Effective mass along ∇x from the ground state's density, in a simple cubic lattice with space group Pn3̄m

In the infinite continuum, H = −∇² + (∇²√ρ)/√ρ has ground state √ρ, where

ρ = 1 − 0.5 C₁ + 0.3 C₂
C₁ = cos x cos y cos z
C₂ = sin 2x sin 2y cos z + cyclic

For small k along ∇x the lowest band is φ|k|². Bound φ = m/m*, which is also a mean-field condensate's superfluid fraction at this density. “+ cyclic” adds the two images, under x → y → z → x, of all the terms before it in its sum.

Bounds are rounded outwards (lower ones down, upper ones up). Percentages come from the printed numbers.

For periodic u, the state √ρ exp(iκ(x + u)) has energy κ²J, where J = ⟨ρ|∇(x + u)|²⟩ is a mean over the cell. The best u is exact to order κ², so φ = min J. Subdividing the cell proves 0.39 ≤ ρ ≤ 1.61, so φ ≥ 0.39. By Cauchy–Schwarz, any conserved current also gives a lower bound. A uniform one gives φ ≥ 1/⟨1/ρ⟩ ≥ 0.92, and straight streamlines (Leggett) the mean of each line's harmonic mean, φ ≥ 0.92. At fixed x, ρ averages to 1, so no u(x) improves on φ ≤ 1.

Any u has a residual r = ∇·ρ∇(x + u), and correcting it would lower J by exactly ⟨r (−∇·ρ∇)⁻¹ r⟩. Replacing ρ there by its extremes puts the minimum between J − R/0.39 and J − R/1.61, where R = ⟨r (−∇²)⁻¹ r⟩. These 30 waves are needed, with −∇²f = tf:

wave | t | mean square
f₁ = sin x cos y cos z | 3 | 1/8
f₂ = cos 2x sin 2y cos z + cos 2x cos y sin 2z | 9 | 1/4
f₃ = sin x sin 2y sin 2z | 9 | 1/8
f₄ = cos x sin y + cos x sin z | 2 | 1/2
f₅ = sin 2x | 4 | 1/2
f₆ = sin 2x sin y sin z | 6 | 1/8
f₇ = cos x cos 2y sin z + cos x sin y cos 2z | 6 | 1/4
f₈ = sin 2x cos 2y + sin 2x cos 2z | 8 | 1/2
f₉ = cos 3x sin y + cos 3x sin z | 10 | 1/2
f₁₀ = cos x sin 3y + cos x sin 3z | 10 | 1/2
f₁₁ = sin 2x cos 2y cos 2z | 12 | 1/8
f₁₂ = cos 3x cos 2y sin z + cos 3x sin y cos 2z | 14 | 1/4
f₁₃ = sin 2x sin 3y sin z + sin 2x sin y sin 3z | 14 | 1/4
f₁₄ = cos x sin 3y cos 2z + cos x cos 2y sin 3z | 14 | 1/4
f₁₅ = sin 4x | 16 | 1/2
f₁₆ = sin 4x sin y sin z | 18 | 1/8
f₁₇ = cos 3x sin 3y + cos 3x sin 3z | 18 | 1/2
f₁₈ = cos x cos 4y sin z + cos x sin y cos 4z | 18 | 1/4
f₁₉ = sin 4x cos 2y + sin 4x cos 2z | 20 | 1/2
f₂₀ = sin 2x cos 4y + sin 2x cos 4z | 20 | 1/2
f₂₁ = cos 3x sin 3y cos 2z + cos 3x cos 2y sin 3z | 22 | 1/4
f₂₂ = sin 2x sin 3y sin 3z | 22 | 1/8
f₂₃ = sin 4x sin 3y sin z + sin 4x sin y sin 3z | 26 | 1/4
f₂₄ = cos 3x cos 4y sin z + cos 3x sin y cos 4z | 26 | 1/4
f₂₅ = cos x cos 4y sin 3z + cos x sin 3y cos 4z | 26 | 1/4
f₂₆ = sin 4x cos 4y + sin 4x cos 4z | 32 | 1/2
f₂₇ = sin 4x sin 3y sin 3z | 34 | 1/8
f₂₈ = cos 3x cos 4y sin 3z + cos 3x sin 3y cos 4z | 34 | 1/4
f₂₉ = sin 4x cos 4y cos 2z + sin 4x cos 2y cos 4z | 36 | 1/4
f₃₀ = sin 2x cos 4y cos 4z | 36 | 1/8

∇x·∇C₁ = −f₁ and ∇x·∇C₂ = 2 f₂ − f₃. So u = 0 has r = 0.5 f₁ + 0.6 f₂ − 0.3 f₃ and R = 0.5²×(1/8)/3 + 0.6²×(1/4)/9 + 0.3²×(1/8)/9 ≈ 0.02167, giving 0.944 ≤ φ ≤ 0.987. Next vary u in f₁, f₂ and f₃.

−∇·(C₁∇f₁) = (1/4) f₅ + (1/2) f₈ + (3/4) f₁₁
−∇·(C₂∇f₁) = −(1/4) f₄ − (1/4) f₉ + (1/4) f₁₀ − (1/2) f₁₂ + (1/2) f₁₃ + (1/2) f₁₄ − (3/4) f₁₇ − f₂₁ + f₂₂
−∇·(C₁∇f₂) = (1/2) f₄ + (3/4) f₇ + f₉ + f₁₀ + (5/4) f₁₂ + (5/4) f₁₄ + (3/2) f₁₇ + (7/4) f₂₁
−∇·(C₂∇f₂) = (1/8) f₄ + (5/8) f₉ + (5/8) f₁₀ + 2 f₁₅ + (9/4) f₁₆ + (9/8) f₁₇ − (9/8) f₁₈ + (5/4) f₁₉ + (13/4) f₂₃ − (13/8) f₂₄ − (13/8) f₂₅ − 2 f₂₆ + (17/4) f₂₇ − (17/8) f₂₈ − (9/4) f₂₉
−∇·(C₁∇f₃) = (3/4) f₆ + (5/4) f₁₃ + (7/4) f₂₂
−∇·(C₂∇f₃) = (1/8) f₄ + (1/4) f₅ − (5/8) f₉ + (5/8) f₁₀ − (9/8) f₁₇ − (9/8) f₁₈ − (5/4) f₂₀ + (13/8) f₂₄ − (13/8) f₂₅ + (17/8) f₂₈ + (9/4) f₃₀

With coefficients c₁, c₂ and c₃, J = 1 − 0.125 c₁ − 0.3 c₂ + 0.075 c₃ + 0.375 c₁² + 2.25 c₂² + 1.125 c₃². Near its minimum, u = 0.17 f₁ + 0.07 f₂ − 0.03 f₃ has J ≈ 0.97838 and
r = −0.01 f₁ − 0.03 f₂ − 0.03 f₃ + 0.02875 f₄ + 0.0235 f₅ − 0.01125 f₆ + 0.02625 f₇ + 0.0425 f₈ + 0.029 f₉ + 0.01475 f₁₀ + 0.06375 f₁₁ + 0.06925 f₁₂ − 0.04425 f₁₃ + 0.01825 f₁₄ − 0.042 f₁₅ − 0.04725 f₁₆ + 0.057 f₁₇ + 0.0135 f₁₈ − 0.02625 f₁₉ − 0.01125 f₂₀ + 0.11225 f₂₁ − 0.07725 f₂₂ − 0.06825 f₂₃ + 0.04875 f₂₄ + 0.0195 f₂₅ + 0.042 f₂₆ − 0.08925 f₂₇ + 0.06375 f₂₈ + 0.04725 f₂₉ + 0.02025 f₃₀.
Then R ≈ 0.00122 (its largest parts being 17% from f₄, 12% from f₂₁ and 9.3% from f₈), so 0.9752 ≤ φ ≤ 0.9777. The best u has the symmetry of ∇x·∇ρ, and all such waves up to a cutoff give:

symmetrized waves in u | J ≤ | φ ≥ | φ ≤ | width/(1 − φ) | time
9 with t ≤ 9 | 0.9780 | 0.9760 | 0.9775 | 6.5% | 1 ms
22 with t ≤ 17 | 0.97764 | 0.97633 | 0.97733 | 4.4% | 10 ms
49 with t ≤ 29 | 0.97721 | 0.97684 | 0.97712 | 1.2% | 2 ms
109 with t ≤ 51 | 0.977057 | 0.977024 | 0.977049 | 0.11% | 8 ms
245 with t ≤ 89 | 0.9770419 | 0.9770399 | 0.9770414 | 0.0065% | 19 ms
502 with t ≤ 146 | 0.97704093 | 0.97704079 | 0.97704090 | 0.00048% | 61 ms

So 1.02349860 ≤ m*/m ≤ 1.02349873. Second order in ρ − 1 gives 1 − 0.02167, which is provably too high, by about 5.6% of 1 − φ.

Changing the modulation gives:

ρ | second order | certified φ
1 − 0.25 C₁ + 0.15 C₂ | 0.9946 | [0.9945, 0.9946]
1 + 0.3 C₂ | 0.9888 | [0.9884, 0.9885]
1 − 0.5 C₁ | 0.9896 | [0.9893, 0.9894]